Hydrogen in a lens-shaped cavity and an electric field

Hard paraboloids keep an electron to r + z < 3 and r − z < 6, with H = −½∇² − 1/r + 0.2z, in atomic units. Enclose E, the lowest level with L_z = 1, in the 3D continuum.

Bounds are rounded outwards (lower ones down, upper ones up), as are the least and greatest ratios before they are added. Gaps come from the printed numbers.

The cavity runs from z = −3 to 1.5, so the free atom gives E ≥ −0.125 − 0.6.

With ξ = r + z, η = r − z and ψ = (x + iy) f(ξ)g(η), r(H − ε)ψ/ψ = α(ξ) + β(η) − 1, where
  αf = −ξf″ − 2f′ + (0.05ξ² − ½εξ)f,
  βg = −ηg″ − 2g′ + (−0.05η² − ½εη)g.
For positive f and g that vanish at the wall, min α + min β ≥ 1 proves E ≥ ε, and max α + max β ≤ 1 proves E ≤ ε, since (H − ε)ψ/ψ then has one sign (Barta). Put ξ = 3t in f and η = 6t in g, with derivatives in t from now on. When a quotient's numerator and denominator are expanded in t^j(1 − t)^(n − j), it is a weighted mean of the ratios of their coefficients.

At ε = 0.28:
  αf = −(1/3)t f″ − (2/3)f′ − (0.42t − 0.45t²)f, and a finite α needs f″(1) = −2f′(1),
  f = (1 − t)(7 − 5t + t²) = 7 − 12t + 6t² − t³,
  α = (8 − 6.94t + 5.25t² − 2.67t³ + 0.45t⁴)/(7 − 5t + t²),
  with ratios 8/7 ≈ 1.143, 25.06/23 ≈ 1.090, 32.43/28 ≈ 1.158, 19.01/15 ≈ 1.267, 4.09/3 ≈ 1.363.
  75βg = −12.5t g″ − 25g′ − (63t + 135t²)g, and a finite β needs g″(1) = −2g′(1),
  g = (1 − t)(5 + 6t + t³ − 9t⁴ + 4t⁵) = 5 + t − 6t² + t³ − 10t⁴ + 13t⁵ − 4t⁶,
  β = (−25 + 110t − 778t² + 1965t³ − 2163t⁴ + 432t⁵ + 963t⁶ − 540t⁷)/[75(5 + 6t + t³ − 9t⁴ + 4t⁵)],
  with ratios −25/375 ≈ −0.067, −65/3075 ≈ −0.021, −643/10575 ≈ −0.061, −1150/19950 ≈ −0.058, −758/21750 ≈ −0.035, −922/13350 ≈ −0.069, −207/4200 ≈ −0.049, −36/525 ≈ −0.069.
Since 1.08 − 0.07 > 1, E ≥ 0.28.

At ε = 0.38:
  αf = −(1/3)t f″ − (2/3)f′ − (0.57t − 0.45t²)f,
  f = (1 − t)(19 − 14t + 3t²) = 19 − 33t + 17t² − 3t³,
  α = (22 − 22.83t + 16.53t² − 8.01t³ + 1.35t⁴)/(19 − 14t + 3t²),
  with ratios 22/19 ≈ 1.1579, 65.17/62 ≈ 1.0511, 80.04/75 ≈ 1.0672, 44.56/40 ≈ 1.1140, 9.04/8 ≈ 1.1300.
  3βg = −0.5t g″ − g′ − (3.42t + 5.4t²)g,
  g = (1 − t)(4 + 7t + 2t² − 3t³ − 5t⁴ + t⁵ + t⁶) = 4 + 3t − 5t² − 5t³ − 2t⁴ + 6t⁵ − t⁷,
  β = (−3 − 1.68t − 3.54t² + 17.36t³ − 28.54t⁴ + 5.3t⁵ + 23.58t⁶ − 8.82t⁷ − 5.4t⁸)/[3(4 + 7t + 2t² − 3t³ − 5t⁴ + t⁵ + t⁶)],
  with ratios −3/12 ≈ −0.2500, −25.68/117 ≈ −0.2195, −99.3/489 ≈ −0.2031, −207.16/1140 ≈ −0.1817, −263.64/1605 ≈ −0.1643, −232.86/1380 ≈ −0.1687, −130.54/699 ≈ −0.1868, −30.12/189 ≈ −0.1594, −4.74/21 ≈ −0.2257.
Since 1.158 − 0.159 < 1, E ≤ 0.38.

Polynomials fitted to flatten α and β do better, and are checked exactly. Numerical solutions guide the fits and each ε. The ranges are taken at ε ≈ E, and gaps are relative to the rise 0.458 above the free level. Degree 2 gave no enclosure.
degree | range of α | range of β | lower | upper | relative gap | seconds
3 | 0.061 | 0.48 | 0.12 | 0.47 | 0.76 | 0.1
4 | 0.034 | 0.23 | 0.26 | 0.43 | 0.37 | 0.1
6 | 1.1e-4 | 0.0041 | 0.3319 | 0.3343 | 0.0052 | 0.08
8 | 1.5e-6 | 3.3e-4 | 0.33297 | 0.33316 | 4.1e-4 | 0.1
11 | 4.1e-10 | 6.6e-7 | 0.33306745 | 0.33306782 | 8.1e-7 | 0.1
15 | 2.6e-15 | 8.7e-11 | 0.333067632089 | 0.333067632140 | 1.1e-10 | 0.2
α and β approach the separation constants 1.122 and −0.122 (uncertified).

Varying the limit on r + z:
limit on r + z | lower | upper
2.1 | 0.64010 | 0.64011
2.7 | 0.41009 | 0.41010
3 | 0.33306 | 0.33307
4.2 | 0.15670 | 0.15671